Flux 0 or π in the spinless t–V model on the zigzag ladder

Spinless fermions move on an infinite one-dimensional lattice. The bonds are of two types:
  α (first neighbours): j–(j+1), with t = 1, V = 6
  β (second neighbours): j–(j+2), with t = 0.8, V = 4.8
Each site has four bonds.

  H = Σ_bonds [−t T_ij + V n_i n_j],

with T_ij = c†_i c_j + h.c. and n_i = c†_i c_i. In a second model t has the opposite sign on j–(j+2), in every cell. Which has the lower ground-state energy per site e, at n = 1/4, 1/3, 1/2, 2/3 and 3/4 fermions per site?

Bounds are rounded outwards (lower ones down, upper ones up). Gaps come from the printed numbers.

Only the product of signs around a ring matters. The mean diagonal element of the k-th power of the matrix −t_ij sums closed walks of k steps. For k = 2 to 5 it is 3.28, −4.8, 23.8176 and −62.72 in the first model, and 3.28, 4.8, 23.8176 and 62.72 in the second, so rings of three sites tell them apart.

Lower bounds come from Anderson's argument. In a symmetry-averaged state equivalent terms have equal means, so one cell of H − μ Σ n_i has the same mean as any cluster operator h with the same total coefficient for each type of term. That mean is at least the lowest level of h over all particle numbers. In the second model the symmetries may change signs of c, so within a type a hopping on a reversed bond counts with a minus sign. The coefficients are optimized on the sites 0 1 2 3 4 5, and then on 0 1 2 3 4 5 6 7 8 9 10 11 12, in 3 s a point. Upper bounds are from matrix-product states of bond dimension up to 56. The gap between the two is given relative to the energy that the upper bound gains over uncorrelated sites, filled at random.

For the first model at n = 1/2, with sites numbered from 1 as listed, the coefficients on six sites, at μ = 11.54, round to
  h = −0.25(T_12 + T_56)/2 − 0.44(T_23 + T_45)/2 − 0.31 T_34 − 0.43(T_13 + T_46)/2 − 0.37(T_24 + T_35)/2 + 0.93(n_1 n_2 + n_5 n_6)/2 + 3.01(n_2 n_3 + n_4 n_5)/2 + 2.06 n_3 n_4 + 1.77(n_1 n_3 + n_4 n_6)/2 + 3.03(n_2 n_4 + n_3 n_5)/2 − 1.59(n_1 + n_6)/2 − 3.58(n_2 + n_5)/2 − 6.37(n_3 + n_4)/2.
With 0, 1, 2, … fermions the lowest levels are about 0.00, −3.61, −4.656, −4.653, −4.653, −3.85, −0.74. The proved minimum gives e ≥ −4.6561 + 11.54 × 0.5 = 1.1139. A separate certificate, not shown, has less rounded coefficients, and its own minimum over all particle numbers gives 1.1159.

For the second, the coefficients on six sites, at μ = 10.06, round to
  h = −0.25(T_12 + T_56)/2 − 0.44(T_23 + T_45)/2 − 0.31 T_34 + 0.43(T_13 + T_46)/2 + 0.37(T_24 + T_35)/2 + 0.93(n_1 n_2 + n_5 n_6)/2 + 3.01(n_2 n_3 + n_4 n_5)/2 + 2.06 n_3 n_4 + 1.77(n_1 n_3 + n_4 n_6)/2 + 3.03(n_2 n_4 + n_3 n_5)/2 − 1.11(n_1 + n_6)/2 − 3.39(n_2 + n_5)/2 − 5.56(n_3 + n_4)/2.
The levels are about 0.00, −3.11, −3.913, −3.913, −3.916, −2.87, 0.74. The proved minimum gives e ≥ −3.9161 + 10.06 × 0.5 = 1.1139. A separate certificate with less rounded coefficients gives 1.1159.

The table's other lower bounds, including all those on 13 sites, come from separate certificates that are not shown. Unless stated otherwise, what follows uses the better lower bound in each row.
n | model | lower bound, 6 sites | lower bound, 13 sites | upper bound | uncorrelated sites | gap
1/4 | first | −0.6345 | −0.5721 | −0.5493 | 0.6750 | 1.9%
1/4 | second | −0.3511 | −0.3088 | −0.2936 | 0.6750 | 1.6%
1/3 | first | −0.4202 | −0.2961 | −0.2710 | 1.2000 | 1.7%
1/3 | second | −0.2438 | −0.1626 | −0.1546 | 1.2000 | 0.59%
1/2 | first | 1.1159 | 1.2207 | 1.2481 | 2.7000 | 1.9%
1/2 | second | 1.1159 | 1.2207 | 1.2481 | 2.7000 | 1.9%
2/3 | first | 3.3562 | 3.4374 | 3.4454 | 4.8000 | 0.59%
2/3 | second | 3.1798 | 3.3039 | 3.3290 | 4.8000 | 1.7%
3/4 | first | 5.0490 | 5.0912 | 5.1062 | 6.0750 | 1.5%
3/4 | second | 4.7655 | 4.8279 | 4.8507 | 6.0750 | 1.9%

The second energy minus the first lies, at
  n = 1/4: between −0.3088 + 0.5493 = 0.2405 and −0.2936 + 0.5721 = 0.2785, so the first model is lower.
  n = 1/3: between −0.1626 + 0.2710 = 0.1084 and −0.1546 + 0.2961 = 0.1415, so the first model is lower.
  n = 1/2: between 1.2207 − 1.2481 = −0.0274 and 1.2481 − 1.2207 = 0.0274, so these bounds do not decide. The energies are in fact equal: up to signs of c the second model reverses every t, and so does particle–hole conjugation.
  n = 2/3: between 3.3039 − 3.4454 = −0.1415 and 3.3290 − 3.4374 = −0.1084, so the second model is lower.
  n = 3/4: between 4.8279 − 5.1062 = −0.2783 and 4.8507 − 5.0912 = −0.2405, so the second model is lower.
The 6-site bounds already decide n = 1/4, 1/3, 2/3 and 3/4. By continuity the two energies cross between n = 1/3 and 2/3.